Testing the correlations of five spins 1/2

Let Cᵢⱼ = 4⟨Sᵢ·Sⱼ⟩, with ħ = 1. Does any state have these values?
  (a) C₁₂ = −1, C₁₃ = −0.4, C₁₄ = −1.6, C₁₅ = −1.2, C₂₃ = −1.6, C₂₄ = −0.4, C₂₅ = −0.7, C₃₄ = −1, C₃₅ = −0.5, C₄₅ = −0.2
  (b) C₁₂ = −1, C₁₃ = 0.5, C₁₄ = −1.8, C₁₅ = −0.2, C₂₃ = −0.2, C₂₄ = 0.1, C₂₅ = −1.8, C₃₄ = −0.8, C₃₅ = −0.2, C₄₅ = −0.7
  (c) C₁₂ = −2.1, C₁₃ = −0.4, C₁₄ = −0.5, C₁₅ = −0.9, C₂₃ = −0.4, C₂₄ = −0.4, C₂₅ = 0, C₃₄ = −1.1, C₃₅ = −0.8, C₄₅ = −1

(a) Each lies in a pair's range, [−3, 1]. The total spin S of a group fixes Σ Sᵢ·Sⱼ over its pairs at [S(S+1) − Σ s(s+1)]/2, and two groups with largest spins a ≥ b have a scalar product of at least −b(a + 1). So sums of C have floors, which the tables test on each group of sites.

For three sites, the sum over all pairs is at least 4·(3/4 − 3·(3/4))/2, at S = 1/2. The sum from each site in turn to the rest, such as C₁₂ + C₁₃, is at least 4·(−1/2)·2.
sites | all pairs ≥ −3 | each site with the rest ≥ −4
1 2 3 | −3 | −1.4, −2.6, −2
1 2 4 | −3 | −2.6, −1.4, −2
1 2 5 | −2.9 | −2.2, −1.7, −1.9
1 3 4 | −3 | −2, −1.4, −2.6
1 3 5 | −2.1 | −1.6, −0.9, −1.7
1 4 5 | −3 | −2.8, −1.8, −1.4
2 3 4 | −3 | −2, −2.6, −1.4
2 3 5 | −2.8 | −2.3, −2.1, −1.2
2 4 5 | −1.3 | −1.1, −0.6, −0.9
3 4 5 | −1.7 | −1.5, −1.2, −0.7

For four sites, the sum over all pairs is at least 4·(0 − 4·(3/4))/2, at S = 0. The sum from each site in turn to the rest, such as C₁₂ + C₁₃ + C₁₄, is at least 4·(−1/2)·(5/2). The three ways of splitting them into two pairs give sums such as C₁₃ + C₁₄ + C₂₃ + C₂₄, of at least 4·(−1)·2.
sites | all pairs ≥ −6 | each site with the rest ≥ −5 | two against two ≥ −8
1 2 3 4 | −6 | −3, −3, −3, −3 | −4, −5.2, −2.8
1 2 3 5 | −5.4 | −2.6, −3.3, −2.5, −2.4 | −3.9, −4.3, −2.6
1 2 4 5 | −5.1 | −3.8, −2.1, −2.2, −2.1 | −3.9, −2.8, −3.5
1 3 4 5 | −4.9 | −3.2, −1.9, −2.8, −1.9 | −4.3, −2.8, −2.7
2 3 4 5 | −4.4 | −2.7, −3.1, −1.6, −1.4 | −2.6, −3.5, −2.7

For five sites, the sum over all pairs is at least 4·(3/4 − 5·(3/4))/2, at S = 1/2. The sum from each site in turn to the rest, such as C₁₂ + C₁₃ + C₁₄ + C₁₅, is at least 4·(−1/2)·3.
sites | all pairs ≥ −6 | each site with the rest ≥ −6
1 2 3 4 5 | −8.6 | −4.2, −3.7, −3.5, −3.2, −2.6

So no state has them: C₁₂ + C₁₃ + C₁₄ + C₁₅ + C₂₃ + C₂₄ + C₂₅ + C₃₄ + C₃₅ + C₄₅ = −1 − 0.4 − 1.6 − 1.2 − 1.6 − 0.4 − 0.7 − 1 − 0.5 − 0.2 = −8.6 is 43% beyond its floor.

(b) Each lies in a pair's range, [−3, 1].

sites | all pairs ≥ −3 | each site with the rest ≥ −4
1 2 3 | −0.7 | −0.5, −1.2, 0.3
1 2 4 | −2.7 | −2.8, −0.9, −1.7
1 2 5 | −3 | −1.2, −2.8, −2
1 3 4 | −2.1 | −1.3, −0.3, −2.6
1 3 5 | 0.1 | 0.3, 0.3, −0.4
1 4 5 | −2.7 | −2, −2.5, −0.9
2 3 4 | −0.9 | −0.1, −1, −0.7
2 3 5 | −2.2 | −2, −0.4, −2
2 4 5 | −2.4 | −1.7, −0.6, −2.5
3 4 5 | −1.7 | −1, −1.5, −0.9

sites | all pairs ≥ −6 | each site with the rest ≥ −5 | two against two ≥ −8
1 2 3 4 | −3.2 | −2.3, −1.1, −0.5, −2.5 | −1.4, −3.8, −1.2
1 2 3 5 | −2.9 | −0.7, −3, 0.1, −2.2 | −1.7, −1.6, −2.5
1 2 4 5 | −5.4 | −3, −2.7, −2.4, −2.7 | −3.7, −1.8, −5.3
1 3 4 5 | −3.2 | −1.5, −0.5, −3.3, −1.1 | −3, −1.2, −2.2
2 3 4 5 | −3.6 | −1.9, −1.2, −1.4, −2.7 | −2.7, −3.5, −1

sites | all pairs ≥ −6 | each site with the rest ≥ −6
1 2 3 4 5 | −6.1 | −2.5, −2.9, −0.7, −3.2, −2.9

So no state has them: C₁₂ + C₁₃ + C₁₄ + C₁₅ + C₂₃ + C₂₄ + C₂₅ + C₃₄ + C₃₅ + C₄₅ = −1 + 0.5 − 1.8 − 0.2 − 0.2 + 0.1 − 1.8 − 0.8 − 0.2 − 0.7 = −6.1 is 1.7% beyond its floor.

(c) Each lies in a pair's range, [−3, 1].

sites | all pairs ≥ −3 | each site with the rest ≥ −4
1 2 3 | −2.9 | −2.5, −2.5, −0.8
1 2 4 | −3 | −2.6, −2.5, −0.9
1 2 5 | −3 | −3, −2.1, −0.9
1 3 4 | −2 | −0.9, −1.5, −1.6
1 3 5 | −2.1 | −1.3, −1.2, −1.7
1 4 5 | −2.4 | −1.4, −1.5, −1.9
2 3 4 | −1.9 | −0.8, −1.5, −1.5
2 3 5 | −1.2 | −0.4, −1.2, −0.8
2 4 5 | −1.4 | −0.4, −1.4, −1
3 4 5 | −2.9 | −1.9, −2.1, −1.8

sites | all pairs ≥ −6 | each site with the rest ≥ −5 | two against two ≥ −8
1 2 3 4 | −4.9 | −3, −2.9, −1.9, −2 | −1.7, −4.1, −4
1 2 3 5 | −4.6 | −3.4, −2.5, −1.6, −1.7 | −1.7, −4.2, −3.3
1 2 4 5 | −4.9 | −3.5, −2.5, −1.9, −1.9 | −1.8, −4.4, −3.6
1 3 4 5 | −4.7 | −1.8, −2.3, −2.6, −2.7 | −3.3, −3.4, −2.7
2 3 4 5 | −3.7 | −0.8, −2.3, −2.5, −1.8 | −2.3, −2.5, −2.6

sites | all pairs ≥ −6 | each site with the rest ≥ −6
1 2 3 4 5 | −7.6 | −3.9, −2.9, −2.7, −3, −2.7

So no state has them: C₁₂ + C₁₃ + C₁₄ + C₁₅ + C₂₃ + C₂₄ + C₂₅ + C₃₄ + C₃₅ + C₄₅ = −2.1 − 0.4 − 0.5 − 0.9 − 0.4 − 0.4 − 1.1 − 0.8 − 1 = −7.6 is 27% beyond its floor.